Ground state of 29 particles with the Yukawa repulsion exp(−2r)/r in a 2D Mexican-hat trap

29 identical classical particles move in 2 dimensions, each with the energy U = ρ⁴/4 − ρ²/2 at distance ρ from the centre. Each of the 406 pairs adds v = exp(−2r)/r, with r the straight-line distance. Enclose the lowest energy E₀ over all configurations.

Bounds are rounded outwards (lower ones down, upper ones up). Gaps come from the printed bounds.

The tangent in r² at r = 1.82 gives v ≥ 0.047888 − 0.010103r² (rounded outwards). As Σ_pairs r² ≤ 29 Σρ², each particle is left with U − 0.292987ρ² ≥ −0.62883, and E₀ ≥ 1.2. A regular 29-gon at ρ = 1.61 has the distances 0.348, 0.692, 1.028, 1.352, 1.66, 1.949, 2.214, 2.454, 2.665, 2.845, 2.991, 3.103, 3.178, 3.215. Unrounded, they give v = 1.432, 0.3618, 0.1244, 0.04950, 0.02177, 0.01042, 0.005387, 0.003009, 0.001817, 0.001188, 0.0008432, 0.0006507, 0.0005469, 0.0005012, with U = 0.3837, so E₀ ≤ 69.6.

The best of 600 numerical descents (one mirror line), with its particles grouped by ρ, and with distances and energies from the unrounded positions:
particles | ρ | azimuths φ (°) | nearest r | ΣU | Σv within
3 | 0.42 to 0.43 | 70 191 312 | 0.7 | −0.244 | 0.946
10 | 0.98 to 1.11 | 11 47 84 120 156 191 227 263 298 335 | 0.63 to 0.65 | −2.434 | 5.046
16 | 1.65 to 1.72 | 0 22 44 67 90 112 134 157 179 203 225 248 270 292 315 338 | 0.63 to 0.67 | 9.611 | 7.752
Pairs between rows add 4.495 (1 with 2), 1.236 (1 with 3), 11.720 (2 with 3). The total, verified and rounded up, gives E₀ ≤ 38.13.

Let K(x, x′) = Σ_m K_m(ρ, ρ′) cos m(φ − φ′). If each K_m is a positive semidefinite form in a few functions of ρ, then Σ_ij K, with i = j included, is a sum of squares. Subtracting it and sharing the one-body terms among the pairs gives E₀ ≥ 406 min [v − 2K(x, x′) + W(x) + W(x′)] with W = [U − K(x, x)]/28. With functions adapted to the trial configuration above, a semidefinite program picks K at sampled positions, and the minimum is then bounded rigorously on small cells, and far out by the growth of U. Its dual, the relaxed optimum, is a pair distribution that no configuration need have. The table gives its (uncertified) particle count and mean ρ in zones cut midway between the rows above. Gaps are relative to 29a|v′(a)| = 28.7, with a = 0.640 the median nearest distance.
functions for m = 0, 1, … | relaxed optimum | lower bound | gap | seconds
4 2 2 1 1 | 3.8 at 0.58, 4.61 at 1.25, 20.59 at 1.5 | 22.2 | 56% | 7.9
5 3 3 2 2 1 1 1 1 | 3.48 at 0.53, 4.9 at 1.02, 20.62 at 1.54 | 31.40 | 23% | 8.8
6 5 4 4 3 3 3 2 2 1 1 1 1 | 1.78 at 0.32, 9.54 at 0.95, 17.68 at 1.65 | 36.89 | 4.3% | 11
9 7 6 6 6 5 5 4 4 3 3 3 2 2 1 1 1 1 | 3.6 at 0.48, 9.8 at 1.09, 15.6 at 1.69 | 37.95 | 0.63% | 18
11 9 9 8 8 8 7 7 6 6 5 5 5 4 4 3 3 3 2 2 2 1 1 1 1 | 3.39 at 0.46, 9.89 at 1.08, 15.72 at 1.69 | 38.00 | 0.45% | 55

A harmonic costs nothing on a thin ring where its own sum vanishes. On the trial's largest row, the unrounded angles give Σ_ij cos m(φ − φ′) = 0.002, 0.0002, 0.04, 5×10⁻⁵, 0.0001, 0.04, 0.01, 0.0002, 0.01, 0.11, 8×10⁻⁵, 7×10⁻⁵, 0.77, 0.004 for m = 1 to 14. Of the best kernel's gap of 0.13 (with shares from unrounded values), 13% is the trial's Σ_ij K, led by m = 0 (4%). Passing from sampled positions to whole cells loses 69%, and the rest is pairs above the minimum.

The number n of particles with ρ < 0.6875 is 3 in the trial and 3.39 in the best kernel's relaxed optimum. Once n is fixed, pairs with two, one or no particles there can have separate minima. For n = 3 a new kernel gives 3 × 0.0905 + 78 × 0.09228 + 325 × 0.09399 ≥ 38.01. One more kernel is made for n = 0 to 2 together and one for n = 4 to 29 together (236 s in all), and each n takes the best bound from any kernel, the earlier ones included:
n | E, at least
0 | 38.27
1 | 38.18
2 | 38.09
3 to 4 | 38.01
5 | 38.10
6 to 29 | 38.20
Bounds above 38.13 rule out all but n = 2 to 5 for a ground state. In all, 38.01 ≤ E₀ ≤ 38.13, a gap of 0.42% against the tangent's 129%.